Bounds on the spin states of a ligand-bridged chain of three spin-1/2 ions, with an extra electron

The cluster has five orbitals and eight electrons, with model parameters in eV:
- ions A, B and C: orbital d₁ at ε = −1; U = 5
- ligands L and M: orbital p at ε = 0; no interaction
Each atom has Σ εᵢnᵢ + U Σ nᵢ↑nᵢ↓. The hopping −t Σσ (c†ᵢσ cⱼσ + h.c.) has t = 1 for A(d₁)–L(p), B(d₁)–L(p), B(d₁)–M(p) and C(d₁)–M(p).

E(S) is this finite model's lowest energy with total spin S, measured from 1 eV, the rounded minimum without hopping. Which spin is lowest, and how much of the Hilbert space does a proof need?

Bounds are rounded outwards (lower ones down, upper ones up, after a tiny safety margin that can shift even round values). Unless stated otherwise, differences and percentages come from the printed numbers, and those marked ≤ are rounded up.

Write n(s) for an atom with n electrons and spin s. The atomic multiplets used below are
- A, B and C: 0(0) at 0; 1(1/2) at −1; 2(0) at 3
- L and M: 0 for any filling

Sort the states of spin S into classes by the multiplet on each atom, merging classes that differ by a symmetry of the bond pattern. If a state's parts have lengths xₖ, then ⟨H⟩ ≥ Σ fₖxₖ² − 2Σ τₖₗxₖxₗ, where fₖ is class k's atomic energy and τₖₗ, for l < k, is the norm of the hopping between two classes. So this comparison matrix's lowest eigenvalue bounds E(S) from below. The matrix has nine classes for S = 0 and six classes for S = 1.

class | A L B M C | f | τ to earlier rows, S = 0 | τ to earlier rows, S = 1 | x² at the bound, S = 0 | true weight
1 | 1(1/2) 2(0) 2(0) 2(0) 1(1/2) | 0 | – | – | 0.215 | 0.215
2 | 2(0) 2(0) 1(1/2) 2(0) 1(1/2) | 0 | – | – | 0.583 | 0.583
3 | 2(0) 1(1/2) 2(0) 2(0) 1(1/2) | 4 | 1.41 to 1, 1.00 to 2 | 1.41 to 1, 1.00 to 2 | 0.097 | 0.097
4 | 2(0) 2(0) 1(1/2) 1(1/2) 2(0) | 4 | 1.00 to 2 | 1.00 to 2 | 0.052 | 0.052
5 | 2(0) 2(0) 2(0) 1(1/2) 1(1/2) | 4 | 1.00 to 2 | 1.00 to 2 | 0.034 | 0.034
6 | 2(0) 2(0) 0(0) 2(0) 2(0) | 5 | 2.00 to 4 | no such state | 0.006 | 0.006
7 | 2(0) 2(0) 2(0) 2(0) 0(0) | 5 | 1.41 to 5 | no such state | 0.002 | 0.002
8 | 2(0) 1(1/2) 2(0) 1(1/2) 2(0) | 8 | 1.41 to 3, 1.41 to 4 | 1.41 to 3, 1.41 to 4 | 0.007 | 0.007
9 | 2(0) 2(0) 2(0) 0(0) 2(0) | 8 | 1.41 to 4, 1.41 to 5 | no such state | 0.004 | 0.004

With their entries unrounded, the matrices' lowest eigenvalues are at least −0.9494 and −0.8819. Next, keep all states below a cut in f. Alone they give an upper bound. Keeping their coupling to the rest, whose own block is replaced by floors from its comparison matrix, gives a lower bound. For S = 0 the cuts keep 3 and 12 of 15 states. The last row is a verified diagonalization, and the others took 0.07 s in all.

method | E(0) | E(1)
classes by charge alone | ≥ −0.950 | ≥ −0.882
classes by multiplet | ≥ −0.950 | ≥ −0.882
cut at 1 eV | [−0.950, 0.001] | [−0.882, 0.001]
cut at 6 eV | [−0.950, −0.857] | [−0.882, −0.828]
all states | [−0.9494, −0.9493] | [−0.8819, −0.8818]

For S = 0 the multiplet bound is tight to 10⁻⁶ eV before rounding. The ground state is a singlet, and the triplet is 67.4 to 67.6 meV higher. Given its upper bound, the rows down to classes by charge alone already exclude the other spin shown.

With every hopping scaled, the bound by multiplet and a numerical eigenvector give these brackets.

factor | E(0) | E(1) | width/|E(0)|
0.25 | [−0.06226, −0.06225] | [−0.06191, −0.06190] | ≤0.02%
0.5 | [−0.24628, −0.24627] | [−0.24101, −0.24100] | ≤0.01%
1.5 | [−2.02645, −2.02644] | [−1.77872, −1.77871] | ≤0.01%
2 | [−3.36357, −3.36356] | [−2.82843, −2.82842] | ≤0.01%